Consistent marginals for the spin-½ Heisenberg cross-coupled ladder with four-spin exchange

Each cell n ∈ ℤ has spins aₙ and bₙ of length ½ (ħ = 1), and

H = Σₙ [aₙ·aₙ₊₁ + bₙ·bₙ₊₁ + 0.5 aₙ·bₙ + 2 (aₙ·bₙ₊₁ + bₙ·aₙ₊₁) − 2 (aₙ·aₙ₊₁)(bₙ·bₙ₊₁)].

Bound the ground-state energy per cell, e, by requiring a cluster's density matrix to look translation invariant.

Gaps and percentages come from the printed, rounded numbers, unless stated otherwise.

On the consecutive sites a₁, b₁, a₂, b₂, a₃, b₃, a₄ (written a₁…a₄), sharing each term equally among its copies gives

K = (1/3) (a₁·a₂ + a₂·a₃ + a₃·a₄) + (1/2) (b₁·b₂ + b₂·b₃) + (1/6) (a₁·b₁ + a₂·b₂ + a₃·b₃) + a₁·b₂ + a₂·b₃ + (2/3) (b₁·a₂ + b₂·a₃ + b₃·a₄) − (a₁·a₂)(b₁·b₂) − (a₂·a₃)(b₂·b₃),

whose translates add up to H. The sectors of K begin at −2.58883 for total spin ½ (14 multiplets), −2.049 for 3/2 (14), −0.155 for 5/2 (6) and 1.5 for 7/2 (1). So e ≥ −2.5889 (bounds are verified and rounded outwards). Averaged over translations, the true state has the same reduced density matrix (marginal) on a₁…a₃ and a₂…a₄, and minimizing ⟨K⟩ under that condition raises the bound to −2.5346. To see what matters, each row below requires one more operator to have the same mean on all its copies in the cluster. Each was picked for its gain and simplicity, from up to 13 tried at that step.

operator | copies' means in the previous optimal density matrix | e ≥ | part of the full gain so far | lost if only this row is dropped (from unrounded values)
bₙ·aₙ₊₁ | −0.43, −0.31, −0.50 | −2.5591 | 55% | 81%
aₙ·aₙ₊₁ | −0.32, −0.29, −0.42 | −2.5367 | 96% | 37%
aₙ·bₙ | 0.244, 0.239, 0.240 | −2.5349 | 99% | 3%

The multipliers of these conditions add terms that cancel between translates. Rounded, they give the certificate

K′ = 0.5 a₁·a₂ + 0.5 a₂·a₃ + 0.5 b₁·b₂ + 0.5 b₂·b₃ + 0.6 a₁·b₁ − 0.5 a₂·b₂ + 0.4 a₃·b₃ + a₁·b₂ + a₂·b₃ + b₁·a₂ + b₂·a₃ − (a₁·a₂)(b₁·b₂) − (a₂·a₃)(b₂·b₃).

The cluster also holds a₄, which this operator leaves free but the sectors count. The sectors of K′ begin at −2.53621 for total spin ½, −2.53621 for 3/2, −0.375 for 5/2 and 1.5 for 7/2. So e ≥ −2.5363. The last row's −2.5349 uses the multipliers before rounding, and the full −2.5346 uses all the conditions, in separate certificates.

Matrix-product states of bond dimension χ give e ≤ −1.901 (χ = 2), −2.209 (χ = 4), −2.253 (χ = 8), −2.265 (χ = 16) and −2.268 (χ = 32). The best product state found has −1.500, so the correlation energy is about 0.768. The table's three lower bounds impose no condition, equal means for the terms of H, and equal marginals. The gap from the third to −2.268 is given relative to the correlation energy.

best cluster tried of each length | states | no condition | terms of H | marginals | gap | time
a₁…b₂ | 16 | −3.812 | −3.812 | −3.812 | 201% | 0.02 s
a₁…a₃ | 32 | −3.151 | −2.888 | −2.888 | 81% | 0.03 s
a₁…b₃ | 64 | −2.540 | −2.535 | −2.535 | 35% | 0.04 s
a₁…a₄ | 128 | −2.5889 | −2.5346 | −2.5346 | 35% | 0.05 s
a₁…b₄ | 256 | −2.729 | −2.5346 | −2.5346 | 35% | 0.08 s
a₁…a₅ | 512 | −2.561 | −2.450 | −2.393 | 16% | 0.1 s
a₁…b₅ | 1024 | −2.452 | −2.377 | −2.377 | 14% | 0.4 s
a₁…a₆ | 2048 | −2.467 | −2.377 | −2.377 | 14% | 3 s

Hence −2.377 ≤ e ≤ −2.268. The lower bound comes from the marginals on a₁…a₆, by a separate certificate that is not printed. On a₁…a₆, operators outside H add nothing to the digits of −2.377.

uncertified mean | optimum on 7 spins | on 11 | trial state
aₙ·aₙ₊₁ | −0.316 | −0.304 | −0.298
bₙ·bₙ₊₁ | −0.316 | −0.304 | −0.298
aₙ·bₙ | 0.241 | 0.242 | 0.242
aₙ·bₙ₊₁ | −0.409 | −0.388 | −0.375
bₙ·aₙ₊₁ | −0.409 | −0.388 | −0.375
(aₙ·aₙ₊₁)(bₙ·bₙ₊₁) | 0.193 | 0.169 | 0.146

The optimum has entropy 1.00 bits on a₁…a₄ but 1.90 on a₁…a₃, a drop that no translation-invariant state can have. On a₁…a₆ the drop is 0.97 bits.

With coefficient g on O = (aₙ·aₙ₊₁)(bₙ·bₙ₊₁), equal marginals within a₁…a₅ and freshly optimized trial states with χ ≤ 16 give:

g | e ≥ | e ≤ | product state | gap | ⟨O⟩ at the optimum | in the trial state
−0.5 | −2.171 | −2.087 | −1.406 | 12% | 0.123 | 0.094
−1 | −2.237 | −2.138 | −1.438 | 14% | 0.139 | 0.111
−2 | −2.393 | −2.265 | −1.500 | 17% | 0.171 | 0.145
−3 | −2.578 | −2.428 | −1.563 | 17% | 0.200 | 0.179
−4 | −2.791 | −2.621 | −1.625 | 17% | 0.224 | 0.207